Anisotropic chiral Rabi model with a Kerr term: lowest level of a sector

A doublet (σz = ±1, σ₊ = σ₋† = |↑⟩⟨↓|) couples to untruncated oscillators a and b. In units of a's quantum,
H = a†a + 1.5b†b + 1.5σz + 0.25a†²a² + 0.8(aσ₊ + a†σ₋) + 0.2(b†σ₊ + bσ₋).
Enclose the lowest energy E among the states that H connects to |0,0,↓⟩ (no quanta in a, none in b).

Bounds are rounded outwards (lower ones down, upper ones up). Gaps, misses and percentage errors come from the printed numbers.

aσ₊ annihilates |0,0,↓⟩, and b†σ₊ and a†σ₋ alternately generate |0,0,↓⟩, |0,1,↑⟩, |1,1,↓⟩, |1,2,↑⟩, |2,2,↓⟩, …. In this chain d(n) = ⟨n|H|n⟩ and β(n) = ⟨n−1|H|n⟩², counting sites from 0.
|j,j,↓⟩: d(2j) = j + 1.5j − 1.5 + 0.25j(j−1) = 0.25j² + 2.25j − 1.5, β(2j) = 0.64j.
|j,j+1,↑⟩: d(2j+1) = j + 1.5(j+1) + 1.5 + 0.25j(j−1) = 0.25j² + 2.25j + 3, β(2j+1) = 0.04(j+1).
Thus d = −1.5, 3, 1, 5.5, 4, 8.5, 7.5, 12, … and β = 0, 0.04, 0.64, 0.08, 1.28, 0.12, 1.92, 0.16, ….

For any weight q > 0, a link can lower the energy by at most qψ(n)² + (β/q)ψ(n−1)², by a completed square. So H ≥ diag R, with R(n) = d(n) − q(n) − β(n+1)/q(n+1) and q(0) = 0. The weights q(2j) = 2j and q(2j+1) = 3.2(j+1) give
R(2j) = 0.25j² + 2.25j − 1.5 − 2j − 0.0125 = 0.25j² + 0.25j − 1.5125,
R(2j+1) = 0.25j² + 2.25j + 3 − 3.2(j+1) − 0.32 = 0.25j² − 0.95j − 0.52.
So R = −1.5125, −0.52, −1.0125, −1.22, −0.0125, … and E ≥ R(0) = −1.5125.

Now keep sites 0 to 3 exact. For the tail, q(2j) = 2j and q(2j+1) = 2(j+1) give
R(2j) = 0.25j² + 2.25j − 1.5 − 2j − 0.02 = 0.25j² + 0.25j − 1.52,
R(2j+1) = 0.25j² + 2.25j + 3 − 2(j+1) − 0.32 = 0.25j² + 0.25j + 0.68.
Beyond site 3, R(n) ≥ R(4) = −0.02 ≥ x = −1.5096, so there the pivots of H − x, eliminated inwards by p(n) = d(n) − x − β(n+1)/p(n+1), are at least q(n). From q(4) = 4, rounding down:
p(3): 7.0096 − 1.28/4 → 6.6896
p(2): 2.5096 − 0.08/6.6896 → 2.4976
p(1): 4.5096 − 0.64/2.4976 → 4.2533
p(0): 0.0096 − 0.04/4.2533 → 0.0001
All are positive, so E ≥ −1.5096. The state ψ = (100, −5, 2) has Σψ² = 10029 and Σdψ² = −15000 + 75 + 4 = −14921, and the links subtract 2(500√0.04 + 10√0.64) ≥ 216, so ⟨H⟩ ≤ (−14921 − 216)/10029 ≤ −1.5093.

The coupling lowers the level by S = d(0) − E ≈ 0.00940. Each row is a separate certificate, whose pivots keep more digits than the worked ones.
last site kept | lower (pivots) | upper (chain cut there) | gap/S | time
1 | −1.50955 | −1.50887 | 0.072 | 3 ms
2 | −1.5094067 | −1.5094021 | 4.9e-4 | 3 ms
3 | −1.50940481 | −1.50940468 | 1.4e-5 | 3 ms
4 | −1.5094047750 | −1.5094047746 | 4.3e-8 | 4 ms

The bound −1.5125 misses by 33% of S, of which 74% is ⟨R⟩ − R(0) and 26% the dropped squares. Uncertified, ⟨a†a⟩ ≈ 2.27e-4, ⟨b†b⟩ ≈ 0.00243 and ⟨σz⟩ ≈ −0.996.

Second-order perturbation theory about site 0 gives −1.5 − 0.04/4.5 ≈ −1.508889, which is too high by 5.5% of S. Fourth order adds (0.04/4.5²)(0.04/4.5 − 0.64/2.5) ≈ −0.000488, and the sum, −1.509377, is too high by 0.30% of S.

With the couplings scaled by λ, new round weights, and the miss and S taken from each row's upper bound:
λ | bound from the least R | E | its miss/S
0.25 | −1.501000 | [−1.500558, −1.500557] | 80%
0.5 | −1.503125 | [−1.502254, −1.502253] | 39%
1.5 | −1.53000 | [−1.52281, −1.52280] | 32%
2 | −1.5640 | [−1.5455, −1.5454] | 41%
3 | −1.6800 | [−1.6527, −1.6526] | 18%